What an optimal T2′ certificate looks like

Example 1: ScSH⁺ (doublet), in 6-31G

ScSH⁺. Its nuclei are fixed at these points, in Å:
Sc 0.007 1.04 0
S −0.086 −1.268 0
H 1.223 −1.554 0
We keep 9 electrons in 28 localized ROHF/6-31G orbitals of the doublet, and freeze 28 core electrons. Filled in Hartree–Fock: 1 = σ(Sc–S), 2 = sp(S), 3 = pz(S), 4 = σ(S–H). Half filled: 5 = sd(Sc). Empty: 6 = d(Sc), 7 = dxz(Sc), 8 = dxy(Sc), 9 = dyz(Sc), 10 = σ*(Sc–S), 11 = σ*(S–H). Outer (empty, and beyond the valence shells): 12–23 = s, px, py, pz, px′, py′, pz′, dxy, dyz, dz², dxz, dx²−y² on Sc; 24–27 = s, px, py, pz on S; 28 = s on H.

H is the Hamiltonian in these orbitals, defined by its integrals rounded to doubles, and E₀ is its lowest doublet energy, in this finite basis and not the continuum. Energies are in millihartree, measured from the Hartree–Fock energy, rounded to −1157.55705 hartree. Hartree–Fock means the solution that our iterations reach, which need not be the lowest. Bounds are proved, rounding errors included, and other numbers are only computed. The bounds are rounded outwards, and the windows between them come from the printed numbers. A solve can stop short of its optimum, usually by under 0.1 millihartree, so two solves of the same program can differ slightly.

A lower bound L comes from a semidefinite program that writes H − L as a sum of squares, plus terms that vanish at this electron number and spin. The P, Q and G conditions supply the squares O†O in which O is a sum of terms a_p a_q (P), of terms a†_p a†_q (Q), or of terms a†_p a_q and a constant (G). The T2′ condition supplies (C + u)†(C + u) + (C + v)(C + v)†, whose three-body parts cancel. Here C is a sum of cubic terms a†_p a_q a_r, and u and v are sums of single annihilators. We take the state with S_z = S, and use the terms of T2′ that change S_z by ½. The dual program minimizes the energy over one- and two-electron density matrices that give the vanishing terms a zero mean and no allowed square a negative one. No real state need have these relaxed density matrices. A square's mean is a quadratic form in its coefficients, so each condition says that this form's matrix has no negative eigenvalue. To write it, we normal-order the terms with respect to Hartree–Fock, and count distinct products of spin-orbital operators as orthonormal.

An upper bound comes from a trial state, for which we try two or more choices of orbitals and starting point, suggested by a rough solve with T2′, and keep the most promising. Apart from the bound, we compute the state's second-order perturbation correction, from a random sample of its terms if there are too many to sum. After the rough solve, each solve starts near the trial state's density matrices or from an earlier solution, so a relaxed value that hardly affects the lower bound can stay too close to the trial state's.

A selected-CI trial state of about 500,000 determinants in natural orbitals gives E₀ ≤ −97.4, and second-order perturbation theory would lower its energy by 0.19. P, Q and G give E₀ ≥ −121.3, so the window between the bounds is 23.9 wide. Adding T2′ gives E₀ ≥ −98.7, a window of 1.3.

Where the energy is. The pair energy of two occupied orbitals is the mean of the terms of H that move an electron from each into the empty orbitals.
pair (a selection) | in the trial state | relaxed, with P, Q and G | relaxed, with T2′ too
1,1: σ(Sc–S), σ(Sc–S) | −6.8 | −9.2 | −6.9
1,2: σ(Sc–S), sp(S) | −5.6 | −7.0 | −5.7
1,3: σ(Sc–S), pz(S) | −11.2 | −13.0 | −11.3
1,4: σ(Sc–S), σ(S–H) | −5.3 | −7.0 | −5.4
2,2: sp(S), sp(S) | −6.1 | −9.8 | −6.3
2,3: sp(S), pz(S) | −7.4 | −9.5 | −7.5
2,4: sp(S), σ(S–H) | −4.7 | −6.1 | −4.8
3,3: pz(S), pz(S) | −7.1 | −8.7 | −7.2
3,4: pz(S), σ(S–H) | −5.2 | −6.9 | −5.3
4,4: σ(S–H), σ(S–H) | −17.3 | −20.3 | −17.4

Where the slack is. The certificate isn't unique, since a conserved quantity such as N̂ times an annihilator can be moved between C and u and v. We move all of those out of C, which makes its coefficients traceless. A block's weight is the sum of its squared coefficients, its rank counts its orthogonal squares that weigh over 1 millihartree, and its slack is the mean of its squares in the trial state. The slacks add up to the window, apart from rounding. With T2′, the ranks can depend on how many squares our solver starts with, and need not be what the optimum requires. With P, Q and G alone:
block | rank | weight | slack
same-spin P | 515 | 49000 | 2.25
opposite-spin P | 544 | 58000 | 3.56
same-spin Q | 2 | 19 | 0.03
opposite-spin Q | 10 | 900 | 1.93
spin-conserving G | 180 | 20000 | 13.18
spin-flip G | 142 | 6400 | 2.79
With T2′:
block | rank | weight | slack
same-spin P | 317 | 18000 | 0.03
opposite-spin P | 317 | 25000 | 0.06
same-spin Q | 0 | under 1 | 0.00
opposite-spin Q | 3 | 240 | 0.04
spin-conserving G | 61 | 1300 | 0.05
spin-flip G | 83 | 2100 | 0.02
T2′ | 62 | 23000 | 0.91

Dressed annihilators. The Hartree–Fock state is annihilated by a_s if s is empty and by a†_s if s is filled. So call a_s the leading term of s, in u if s is empty and in v if it is filled. Let Z be the Gram matrix of the T2′ squares' coefficients, and let W be its block on the leading terms. Column s of Z W⁻¹ defines a square τ_s with the coefficient 1 on the leading term of s and 0 on the other leading terms. Here W is nearly singular, so in forming the τ_s we don't count the leading terms of 5↑, 6↑, 7↑, 8↑, 9↑, 5↓, 6↓ and 7↓. With no repulsion, W could be f − μ on the empty orbitals and μ − f on the filled ones, for the Fock matrix f and a Fermi level μ. The table compares them, for the valence orbitals and one outer orbital of each type. It then gives, in thousandths, the trial state's mean of the leading term's square alone (n_s or 1 − n_s, for one spin), its mean of τ_s, and the mean of τ_s at the relaxed density matrices of P, Q and G, where a negative value is a violation. We start the solver with each W_ss near |f_ss − μ|. We stop it once the bound has settled, so a W_ss that hardly affects the bound can still be well off its optimal value.
orbital (a selection) | f_ss | W_ss | leading term alone | τ_s | τ_s, relaxed
1↑ σ(Sc–S) | −738 | 227 | 20.1 | 0.34 | −8.2
1↓ σ(Sc–S) | −725 | 195 | 23.3 | 0.50 | −8.9
2↑ sp(S) | −770 | 262 | 14.8 | 0.35 | −9.7
2↓ sp(S) | −768 | 239 | 14.6 | 0.47 | −9.0
3↑ pz(S) | −535 | 59 | 34.7 | 0.93 | −18.4
3↓ pz(S) | −532 | 34 | 32.5 | 1.49 | −18.3
4↑ σ(S–H) | −850 | 357 | 17.3 | 0.16 | −8.8
4↓ σ(S–H) | −849 | 329 | 17.3 | 0.17 | −8.1
5↑ sd(Sc) | −550 | 6 | 649.4 | – | –
5↓ sd(Sc) | −71 | 15 | 7.6 | – | –
6↑ d(Sc) | −107 | 1 | 583.3 | – | –
6↓ d(Sc) | −81 | 2 | 0.9 | – | –
7↑ dxz(Sc) | −102 | 0 | 0.6 | – | –
7↓ dxz(Sc) | −75 | 1 | 0.4 | – | –
8↑ dxy(Sc) | −78 | 6 | 41.8 | – | –
8↓ dxy(Sc) | −64 | 26 | 3.9 | 0.50 | −1.8
9↑ dyz(Sc) | −60 | 19 | 25.7 | – | –
9↓ dyz(Sc) | −49 | 54 | 22.1 | 0.62 | −6.7
10↑ σ*(Sc–S) | −138 | 66 | 33.5 | 0.73 | −10.9
10↓ σ*(Sc–S) | −103 | 103 | 11.3 | 0.30 | −3.8
11↑ σ*(S–H) | 213 | 309 | 19.0 | 0.18 | −6.3
11↓ σ*(S–H) | 214 | 341 | 15.7 | 0.12 | −5.6
12↑ outer s(Sc) | −2 | 182 | 1.8 | 0.06 | −0.6
13↑ outer px(Sc) | −98 | 116 | 3.5 | 0.08 | −1.4
19↑ outer dxy(Sc) | 669 | 677 | 0.5 | 0.01 | −0.2
24↑ outer s(S) | 470 | 588 | 3.7 | 0.05 | −0.9
25↑ outer px(S) | 409 | 537 | 3.2 | 0.03 | −0.9
28↑ outer s(H) | 812 | 883 | 1.1 | 0.02 | 0.0

Off the diagonal, for spin up:
orbitals (a selection) | f_st | W_st
1,2 (occupied) | −189 | 159
2,4 (occupied) | −159 | 136
1,4 (occupied) | −125 | 105
1,5 (occupied) | 44 | −14
11,28 (empty) | 307 | 244
14,23 (empty) | 194 | 188
14,24 (empty) | 119 | 119
14,17 (empty) | −114 | −86

Double excitations. If the state has the amplitude t on the excitation i↑ j↓ → a↑ b↓, then to first order τ_a needs the term −t a†_b↓ a_j↓ a_i↑ and τ_i the term t a†_j↓ a_b↓ a_a↑, in order to vanish on it. First-order perturbation theory with the diagonal of f gives t = −(ai|bj)/Δ, where Δ = f_aa + f_bb − f_ii − f_jj. The trial state's counterpart is ⟨a†_a↑ a†_b↓ a_j↓ a_i↑⟩.
i,j → a,b (a selection) | (ai|bj) | Δ | first-order t | trial state | coefficient in τ_a | in τ_i
1,1 → 10,10: σ(Sc–S), σ(Sc–S) → σ*(Sc–S), σ*(Sc–S) | 46 | 1222 | −0.038 | −0.043 | 0.076 | −0.054
1,1 → 10,26: σ(Sc–S), σ(Sc–S) → σ*(Sc–S), outer py(S) | 30 | 1782 | −0.017 | −0.018 | 0.020 | −0.018
1,1 → 26,26: σ(Sc–S), σ(Sc–S) → outer py(S), outer py(S) | 41 | 2375 | −0.017 | −0.019 | 0.020 | −0.014
1,3 → 10,9: σ(Sc–S), pz(S) → σ*(Sc–S), dyz(Sc) | −28 | 1083 | 0.026 | 0.038 | −0.057 | 0.040
1,3 → 10,27: σ(Sc–S), pz(S) → σ*(Sc–S), outer pz(S) | 30 | 1563 | −0.019 | −0.018 | 0.024 | −0.021
2,2 → 11,11: sp(S), sp(S) → σ*(S–H), σ*(S–H) | 41 | 1965 | −0.021 | −0.025 | 0.030 | −0.034
2,3 → 24,27: sp(S), pz(S) → outer s(S), outer pz(S) | 36 | 2203 | −0.016 | −0.018 | 0.020 | −0.009
3,1 → 9,10: pz(S), σ(Sc–S) → dyz(Sc), σ*(Sc–S) | −28 | 1097 | 0.026 | 0.038 | – | 0.057
3,3 → 9,9: pz(S), pz(S) → dyz(Sc), dyz(Sc) | 30 | 958 | −0.031 | −0.050 | – | −0.060
3,3 → 9,15: pz(S), pz(S) → dyz(Sc), outer pz(Sc) | −17 | 940 | 0.018 | 0.027 | – | 0.035
3,3 → 15,9: pz(S), pz(S) → outer pz(Sc), dyz(Sc) | −17 | 921 | 0.018 | 0.026 | −0.037 | 0.037
3,3 → 27,27: pz(S), pz(S) → outer pz(S), outer pz(S) | 59 | 1928 | −0.031 | −0.032 | 0.040 | −0.024
4,2 → 11,11: σ(S–H), sp(S) → σ*(S–H), σ*(S–H) | −12 | 2045 | 0.006 | 0.020 | −0.023 | 0.017
4,4 → 11,11: σ(S–H), σ(S–H) → σ*(S–H), σ*(S–H) | 141 | 2126 | −0.066 | −0.096 | 0.089 | −0.091
4,4 → 28,28: σ(S–H), σ(S–H) → outer s(H), outer s(H) | 67 | 3324 | −0.020 | −0.020 | 0.025 | −0.015
5,1 → 10,5: sd(Sc), σ(Sc–S) → σ*(Sc–S), sd(Sc) | 17 | 1066 | −0.016 | −0.027 | 0.063 | –
5,3 → 6,9: sd(Sc), pz(S) → d(Sc), dyz(Sc) | −5 | 926 | 0.005 | 0.020 | – | –
5,3 → 10,9: sd(Sc), pz(S) → σ*(Sc–S), dyz(Sc) | 12 | 895 | −0.013 | −0.035 | 0.065 | –

Other terms. These are the largest coefficients of a†_p↓ a_q↓ a_r↑ in some of the τ_s for spin up. Before each we give the integral (sr|pq), to which its product with a†_s contributes.

τ_2, led by sp(S):
p,q,r | (sr|pq) | coefficient
2,2,2: sp(S), sp(S), sp(S) | 564 | −0.16
9,20,2: dyz(Sc), outer dyz(Sc), sp(S) | 5 | −0.11
25,25,2: outer px(S), outer px(S), sp(S) | 361 | −0.11
26,26,2: outer py(S), outer py(S), sp(S) | 366 | −0.11
24,26,2: outer s(S), outer py(S), sp(S) | −37 | 0.10
2,2,10: sp(S), sp(S), σ*(Sc–S) | 30 | −0.10
24,25,2: outer s(S), outer px(S), sp(S) | −48 | 0.10
24,24,2: outer s(S), outer s(S), sp(S) | 349 | −0.09

τ_4, led by σ(S–H):
p,q,r | (sr|pq) | coefficient
28,28,4: outer s(H), outer s(H), σ(S–H) | 468 | −0.18
28,28,11: outer s(H), outer s(H), σ*(S–H) | −141 | 0.18
28,11,28: outer s(H), σ*(S–H), outer s(H) | −74 | 0.12
11,28,4: σ*(S–H), outer s(H), σ(S–H) | 115 | −0.12
11,11,4: σ*(S–H), σ*(S–H), σ(S–H) | 540 | −0.12
4,4,4: σ(S–H), σ(S–H), σ(S–H) | 587 | −0.10
11,4,11: σ*(S–H), σ(S–H), σ*(S–H) | 141 | −0.09
4,11,11: σ(S–H), σ*(S–H), σ*(S–H) | 141 | −0.09

τ_10, led by σ*(Sc–S):
p,q,r | (sr|pq) | coefficient
2,2,1: sp(S), sp(S), σ(Sc–S) | −84 | −0.22
1,1,1: σ(Sc–S), σ(Sc–S), σ(Sc–S) | −73 | −0.20
6,6,1: d(Sc), d(Sc), σ(Sc–S) | 47 | 0.19
19,8,10: outer dxy(Sc), dxy(Sc), σ*(Sc–S) | −39 | −0.19
2,2,2: sp(S), sp(S), sp(S) | 30 | 0.19
8,8,1: dxy(Sc), dxy(Sc), σ(Sc–S) | 44 | 0.19
4,4,1: σ(S–H), σ(S–H), σ(Sc–S) | −68 | −0.18
7,7,1: dxz(Sc), dxz(Sc), σ(Sc–S) | 47 | 0.18

τ_27, led by outer pz(S):
p,q,r | (sr|pq) | coefficient
2,2,3: sp(S), sp(S), pz(S) | −92 | −0.05
3,3,3: pz(S), pz(S), pz(S) | −81 | −0.05
2,3,2: sp(S), pz(S), sp(S) | −26 | −0.04
1,1,3: σ(Sc–S), σ(Sc–S), pz(S) | −81 | −0.04
27,3,3: outer pz(S), pz(S), pz(S) | 59 | 0.04
18,27,27: outer pz′(Sc), outer pz(S), outer pz(S) | 10 | 0.03
24,27,2: outer s(S), outer pz(S), sp(S) | −11 | −0.03
22,7,27: outer dxz(Sc), dxz(Sc), outer pz(S) | −6 | 0.03

How the squares rebuild H. The term a†_s↑ a†_p↓ a_q↓ a_r↑ has the coefficient (sr|pq) in H. The T2′ squares supply it through products of a cubic term with a single operator from u or v, which can carry any of the four indices, and through products of two cubic terms. Up to rounding, the parts in each row add up to the integral.
integral (a selection) | value | single s | single r | single p | single q | two cubic terms | P | Q and G
(2,3|2,3) | 64 | 14 | 2 | 11 | 1 | 1 | 0 | 34
(4,11|4,11) | 141 | 29 | 30 | 25 | 34 | 5 | 6 | 11
(4,28|4,28) | 67 | 5 | 23 | 4 | 24 | 0 | 9 | 1
(4,28|11,28) | −74 | −10 | −28 | −1 | −27 | 1 | −9 | 0
(5,23|8,19) | 61 | 0 | 22 | 0 | 14 | 2 | 23 | 0
(5,23|9,20) | 58 | 0 | 22 | 0 | 22 | 3 | 11 | 0
(7,22|7,22) | 113 | 0 | 12 | 0 | 9 | 5 | 86 | 0
(9,20|9,20) | 109 | 0 | 24 | 0 | 28 | 6 | 51 | 0

Example 2: the radical BH₂S₂ (SMILES S[B]S) with its B–S3–H5 angle at 155°, in 6-31G

The definitions and methods carry over from above, with every symbol now referring to this example.

The radical BH₂S₂ (SMILES S[B]S, with its heavy atoms numbered from the left), with its B–S3–H5 angle set to 155°. Its nuclei are fixed at these points, in Å:
S1 −0.895 1.314 0
B −0.524 −0.407 0
S3 1.049 −1.19 0
H4 −2.231 1.275 0
H5 2.389 −1.224 0
We keep 17 electrons in 28 localized ROHF/6-31G orbitals of the doublet, and freeze 22 core electrons. Filled in Hartree–Fock: 1 = sp(S1), 2 = pz(S1), 3 = σ(S1–B), 4 = σ(S1–H4), 5 = σ(B–S3), 6 = sp(S3), 7 = pz(S3), 8 = σ(S3–H5). Half filled: 9 = sp(B). Empty: 10 = σ*(S1–B), 11 = σ*(S1–H4), 12 = pz(B), 13 = σ*(B–S3), 14 = σ*(S3–H5). Outer (empty, and beyond the valence shells): 15–18 = s, px, py, pz on S1; 19–22 = s, px, py, pz on B; 23–26 = s, px, py, pz on S3; 27 = s on H4; 28 = s on H5.

Energies are in millihartree, measured from the Hartree–Fock energy, rounded to −820.72330 hartree.

A selected-CI trial state of about 500,000 determinants in localized orbitals gives E₀ ≤ −181.1, and second-order perturbation theory would lower its energy by 3.9. P, Q and G give E₀ ≥ −257.5, so the window between the bounds is 76.4 wide. Adding T2′ gives E₀ ≥ −188.0, a window of 6.9.

Where the energy is.
pair (a selection) | in the trial state | relaxed, with P, Q and G | relaxed, with T2′ too
1,1: sp(S1), sp(S1) | −5.8 | −10.1 | −6.2
1,2: sp(S1), pz(S1) | −5.7 | −8.4 | −6.1
2,2: pz(S1), pz(S1) | −6.3 | −9.0 | −6.6
2,3: pz(S1), σ(S1–B) | −8.6 | −11.9 | −9.0
3,3: σ(S1–B), σ(S1–B) | −8.3 | −12.7 | −8.6
4,4: σ(S1–H4), σ(S1–H4) | −17.0 | −20.1 | −17.2
5,5: σ(B–S3), σ(B–S3) | −7.4 | −11.7 | −7.7
5,7: σ(B–S3), pz(S3) | −8.7 | −12.1 | −9.1
6,7: sp(S3), pz(S3) | −5.8 | −7.8 | −6.2
7,7: pz(S3), pz(S3) | −6.3 | −8.7 | −6.6
8,8: σ(S3–H5), σ(S3–H5) | −14.9 | −18.3 | −15.2

Where the slack is. With P, Q and G alone:
block | rank | weight | slack
same-spin P | 278 | 12000 | 4.06
opposite-spin P | 332 | 16000 | 8.88
same-spin Q | 11 | 290 | 0.92
opposite-spin Q | 33 | 2500 | 7.26
spin-conserving G | 281 | 26000 | 46.02
spin-flip G | 203 | 7400 | 9.13
With T2′:
block | rank | weight | slack
same-spin P | 101 | 1900 | 0.01
opposite-spin P | 140 | 5800 | 0.13
same-spin Q | 0 | under 1 | 0.00
opposite-spin Q | 8 | 580 | 0.12
spin-conserving G | 37 | 1700 | 0.73
spin-flip G | 31 | 330 | 0.01
T2′ | 56 | 28000 | 5.79

Dressed annihilators.
orbital (a selection) | f_ss | W_ss | leading term alone | τ_s | τ_s, relaxed
1↑ sp(S1) | −658 | 369 | 9.1 | 0.51 | −8.3
1↓ sp(S1) | −642 | 313 | 11.9 | 0.83 | −12.8
2↑ pz(S1) | −426 | 171 | 17.6 | 0.96 | −11.5
2↓ pz(S1) | −421 | 111 | 15.2 | 1.18 | −5.4
3↑ σ(S1–B) | −799 | 485 | 12.4 | 0.51 | −9.8
3↓ σ(S1–B) | −773 | 411 | 16.0 | 0.78 | −15.0
4↑ σ(S1–H4) | −724 | 443 | 15.1 | 0.40 | −7.8
4↓ σ(S1–H4) | −720 | 391 | 15.6 | 0.46 | −8.1
5↑ σ(B–S3) | −853 | 535 | 12.0 | 0.51 | −9.7
5↓ σ(B–S3) | −838 | 470 | 13.2 | 0.62 | −11.4
6↑ sp(S3) | −483 | 208 | 11.0 | 0.74 | −6.6
6↓ sp(S3) | −464 | 148 | 16.9 | 1.38 | −4.9
7↑ pz(S3) | −409 | 161 | 20.4 | 1.09 | −12.2
7↓ pz(S3) | −403 | 96 | 17.9 | 1.41 | −2.8
8↑ σ(S3–H5) | −763 | 481 | 14.9 | 0.39 | −7.6
8↓ σ(S3–H5) | −749 | 417 | 19.1 | 0.59 | −11.2
9↑ sp(B) | −384 | 100 | 29.4 | 1.49 | −5.5
9↓ sp(B) | 106 | 54 | 20.5 | 1.52 | −5.6
10↑ σ*(S1–B) | 397 | 288 | 14.0 | 0.61 | −10.8
10↓ σ*(S1–B) | 429 | 357 | 12.0 | 0.44 | −6.7
11↑ σ*(S1–H4) | 337 | 229 | 15.6 | 0.53 | −5.7
11↓ σ*(S1–H4) | 342 | 281 | 15.2 | 0.43 | −5.6
12↑ pz(B) | 119 | 36 | 32.3 | 2.06 | −26.5
12↓ pz(B) | 162 | 135 | 20.3 | 0.88 | −18.3
13↑ σ*(B–S3) | 420 | 296 | 15.6 | 0.94 | −9.4
13↓ σ*(B–S3) | 450 | 371 | 12.3 | 0.52 | −7.8
14↑ σ*(S3–H5) | 385 | 277 | 27.7 | 1.20 | −9.5
14↓ σ*(S3–H5) | 410 | 331 | 13.9 | 0.46 | −3.6
15↑ outer s(S1) | 572 | 491 | 3.3 | 0.16 | −1.1
16↑ outer px(S1) | 522 | 449 | 2.0 | 0.16 | −0.5
19↑ outer s(B) | 781 | 679 | 2.0 | 0.16 | −0.7
20↑ outer px(B) | 604 | 514 | 2.6 | 0.17 | −0.9
27↑ outer s(H4) | 915 | 781 | 1.0 | 0.07 | 0.2

Off the diagonal, for spin up:
orbitals (a selection) | f_st | W_st
1,3 (occupied) | −170 | 147
1,4 (occupied) | −150 | 136
5,6 (occupied) | −144 | 119
3,4 (occupied) | −125 | 106
11,27 (empty) | 311 | 254
14,28 (empty) | 294 | 234
13,14 (empty) | 197 | 172
10,17 (empty) | 146 | 117

Double excitations.
i,j → a,b (a selection) | (ai|bj) | Δ | first-order t | trial state | coefficient in τ_a | in τ_i
1,1 → 11,11: sp(S1), sp(S1) → σ*(S1–H4), σ*(S1–H4) | 42 | 1979 | −0.021 | −0.027 | 0.032 | −0.032
2,2 → 12,12: pz(S1), pz(S1) → pz(B), pz(B) | 43 | 1128 | −0.038 | −0.046 | 0.055 | −0.054
2,2 → 15,15: pz(S1), pz(S1) → outer s(S1), outer s(S1) | 37 | 1995 | −0.019 | −0.023 | 0.025 | −0.019
2,2 → 18,18: pz(S1), pz(S1) → outer pz(S1), outer pz(S1) | 56 | 1911 | −0.029 | −0.033 | 0.035 | −0.017
2,3 → 12,10: pz(S1), σ(S1–B) → pz(B), σ*(S1–B) | −49 | 1747 | 0.028 | 0.038 | −0.045 | 0.042
3,2 → 10,12: σ(S1–B), pz(S1) → σ*(S1–B), pz(B) | −49 | 1779 | 0.028 | 0.033 | −0.034 | 0.036
3,3 → 10,10: σ(S1–B), σ(S1–B) → σ*(S1–B), σ*(S1–B) | 101 | 2398 | −0.042 | −0.054 | 0.055 | −0.054
4,4 → 11,11: σ(S1–H4), σ(S1–H4) → σ*(S1–H4), σ*(S1–H4) | 140 | 2123 | −0.066 | −0.095 | 0.090 | −0.087
5,5 → 13,13: σ(B–S3), σ(B–S3) → σ*(B–S3), σ*(B–S3) | 97 | 2561 | −0.038 | −0.049 | 0.044 | −0.051
5,7 → 13,12: σ(B–S3), pz(S3) → σ*(B–S3), pz(B) | 48 | 1838 | −0.026 | −0.032 | 0.030 | −0.034
6,6 → 25,25: sp(S3), sp(S3) → outer py(S3), outer py(S3) | 55 | 2033 | −0.027 | −0.033 | 0.034 | −0.022
7,5 → 12,13: pz(S3), σ(B–S3) → pz(B), σ*(B–S3) | 48 | 1816 | −0.026 | −0.036 | 0.048 | −0.042
7,6 → 12,9: pz(S3), sp(S3) → pz(B), sp(B) | 21 | 1098 | −0.019 | −0.025 | 0.031 | −0.029
7,7 → 12,12: pz(S3), pz(S3) → pz(B), pz(B) | 46 | 1093 | −0.042 | −0.053 | 0.070 | −0.062
8,8 → 14,14: σ(S3–H5), σ(S3–H5) → σ*(S3–H5), σ*(S3–H5) | 134 | 2307 | −0.058 | −0.083 | 0.074 | −0.078
9,2 → 12,9: sp(B), pz(S1) → pz(B), sp(B) | 10 | 1030 | −0.010 | −0.035 | 0.034 | −0.022
9,3 → 12,12: sp(B), σ(S1–B) → pz(B), pz(B) | 20 | 1438 | −0.014 | −0.028 | 0.032 | −0.028
9,6 → 14,9: sp(B), sp(S3) → σ*(S3–H5), sp(B) | 12 | 1339 | −0.009 | −0.042 | 0.034 | −0.026
9,7 → 12,9: sp(B), pz(S3) → pz(B), sp(B) | 10 | 1012 | −0.010 | −0.035 | 0.038 | −0.021
9,7 → 14,12: sp(B), pz(S3) → σ*(S3–H5), pz(B) | 19 | 1334 | −0.014 | −0.032 | 0.028 | −0.030
9,8 → 14,9: sp(B), σ(S3–H5) → σ*(S3–H5), sp(B) | −17 | 1624 | 0.010 | 0.036 | −0.016 | 0.020
9,8 → 14,14: sp(B), σ(S3–H5) → σ*(S3–H5), σ*(S3–H5) | 28 | 1928 | −0.015 | −0.032 | 0.038 | −0.026

Other terms.

τ_8, led by σ(S3–H5):
p,q,r | (sr|pq) | coefficient
28,28,8: outer s(H5), outer s(H5), σ(S3–H5) | 454 | −0.17
28,28,14: outer s(H5), outer s(H5), σ*(S3–H5) | −130 | 0.16
28,14,28: outer s(H5), σ*(S3–H5), outer s(H5) | −72 | 0.14
28,14,14: outer s(H5), σ*(S3–H5), σ*(S3–H5) | −50 | 0.11
14,14,8: σ*(S3–H5), σ*(S3–H5), σ(S3–H5) | 549 | −0.11
14,14,14: σ*(S3–H5), σ*(S3–H5), σ*(S3–H5) | −62 | 0.08
8,14,14: σ(S3–H5), σ*(S3–H5), σ*(S3–H5) | 134 | −0.08
8,8,8: σ(S3–H5), σ(S3–H5), σ(S3–H5) | 586 | −0.07

τ_12, led by pz(B):
p,q,r | (sr|pq) | coefficient
12,12,12: pz(B), pz(B), pz(B) | 430 | 0.27
22,12,12: outer pz(B), pz(B), pz(B) | −100 | −0.22
7,7,7: pz(S3), pz(S3), pz(S3) | −56 | −0.20
7,12,7: pz(S3), pz(B), pz(S3) | 46 | 0.19
14,14,7: σ*(S3–H5), σ*(S3–H5), pz(S3) | −59 | −0.19
9,12,9: sp(B), pz(B), sp(B) | 43 | 0.19
1,1,2: sp(S1), sp(S1), pz(S1) | −75 | −0.19
6,6,7: sp(S3), sp(S3), pz(S3) | −58 | −0.18

How the squares rebuild H.
integral (a selection) | value | single s | single r | single p | single q | two cubic terms | P | Q and G
(1,2|1,2) | 66 | 8 | 3 | 7 | 2 | −1 | 0 | 47
(1,2|15,18) | 45 | 22 | 8 | 3 | 6 | 6 | 0 | 1
(4,11|4,11) | 140 | 35 | 24 | 31 | 28 | 0 | 7 | 15
(4,27|11,27) | −75 | −13 | −22 | −1 | −21 | 1 | −18 | 0
(5,7|5,7) | 59 | 10 | 3 | 7 | 3 | 3 | 0 | 31
(5,7|23,26) | 36 | 18 | 5 | 2 | 4 | 7 | 0 | 1
(8,14|8,14) | 134 | 36 | 21 | 31 | 25 | 0 | 8 | 15
(8,28|14,28) | −72 | −13 | −20 | −2 | −18 | 1 | −19 | −1
(9,12|19,22) | 39 | 9 | 4 | 1 | 9 | 4 | 11 | 1
(9,19|12,22) | 35 | 2 | 13 | 0 | 12 | 2 | 2 | 3
(11,27|11,27) | 90 | 0 | 1 | 1 | 2 | −2 | 88 | 0
(14,28|14,28) | 93 | −1 | −2 | 2 | 0 | −2 | 96 | 0